Particular solutions in a convex hexagon

The vertices are A(0, 0), B(3, 0), C(6, 1), D(7, 2), E(3, 4) and F(0, 4), anticlockwise. Enclose the lowest eigenvalues of the continuum −∇² with hard walls.

Bounds are rounded outwards (lower ones down, upper ones up), and the relative error ε is rounded up.

In polar coordinates about a corner, with θ = 0 on the next side and continuous across the polygon, write [ν] = J_ν(1.02r) sin νθ. If ν is a multiple of 180°/angle, this vanishes on both adjacent sides. The sum u of the terms below solves −∇²u = 1.02²u exactly, and is fitted to be small on the walls. Every fit starts from an accurate finite-element estimate of the level.

corner | angle | terms | r, θ at (2.5, 2) | value there
A | 90° | 0.21[2] + 0.57[4] | 3.202, 38.7° | 0.1397
B | 161.57° | 2.09[1.114] + 0.46[2.228] − 0.82[3.342] | 2.062, 85.6° | 1.2233
C | 153.43° | −0.69[1.173] + 1.08[2.346] − 0.04[3.519] | 3.640, 119.1° | −0.5609
D | 71.57° | −1.84[2.515] | 4.500, 26.6° | −0.5923
E | 153.43° | 2.37[1.173] − 0.61[2.346] − 1.47[3.519] | 2.062, 76.0° | 1.4336
F | 90° | −1.37[2] | 3.202, 51.3° | −0.6419

side | u at its midpoint, corner by corner | proved bound on its size along the side
AB | −0.0593 + 0.0950 + 0.2075 − 0.2373 = 0.0059 | 0.020
BC | 0.096 − 0.432 + 0.075 + 0.269 = 0.008 | 0.023
CD | 0.064 − 0.041 − 0.282 + 0.268 = 0.009 | 0.023
DE | 0.1292 + 0.1521 − 0.3011 + 0.0116 = −0.0082 | 0.020
EF | −0.1506 − 0.0764 + 0.1892 + 0.0304 = −0.0074 | 0.020
FA | −0.3096 + 0.2753 + 0.4955 − 0.4529 = 0.0083 | 0.015

On the disc of radius 2 about (2.5, 2), the angular mean of u is 1.0015 J₀(1.02r), whose square integrates to 1.0015²π×2²(J₀² + J₁²), with J₀ = 0.2009 and J₁ = 0.5738 at the rim. So ‖u‖ ≥ 2.15. Then ε = (wall maximum)√area/‖u‖ ≤ 0.023√21/2.15 ≤ 0.050, and Moler–Payne puts a level between 1.02²/(1 ± ε), in [0.99, 1.10]. It is λ₁, since finite elements prove λ₂ ≥ 2.06. Longer sums, with the wavenumber refitted, give:

terms | relative error ε | lower | upper | time
16 | 0.017 | 1.019 | 1.056 | 0.2 s
24 | 0.00058 | 1.0372 | 1.0385 | 0.2 s
32 | 6.4×10⁻⁵ | 1.03774 | 1.03788 | 0.3 s
40 | 4.7×10⁻⁶ | 1.0378051 | 1.0378149 | 0.4 s
48 | 8.4×10⁻⁷ | 1.0378091 | 1.0378109 | 0.5 s

With one corner left out and all 32 terms placed at the others, ε is 0.035 without E (ν = 1.173), 0.030 without B (ν = 1.114), 0.0054 without C (ν = 1.173), 0.00041 without D (ν = 2.515), 0.00011 without A (ν = 2) and 9.9×10⁻⁵ without F (ν = 2).

Higher levels are enclosed in the same way, and numbered by finite-element bounds on their neighbours.

level | the one before ≤ | the next ≥ | ε, 48 terms | enclosure
2 | 1.04 | 2.99 | 1.5×10⁻⁵ | 2.082352 to 2.082415
3 | 2.09 | 3.40 | 6.4×10⁻⁷ | 3.0307795 to 3.0307835
4 | 3.04 | 4.47 | 3.0×10⁻⁵ | 3.44695 to 3.44717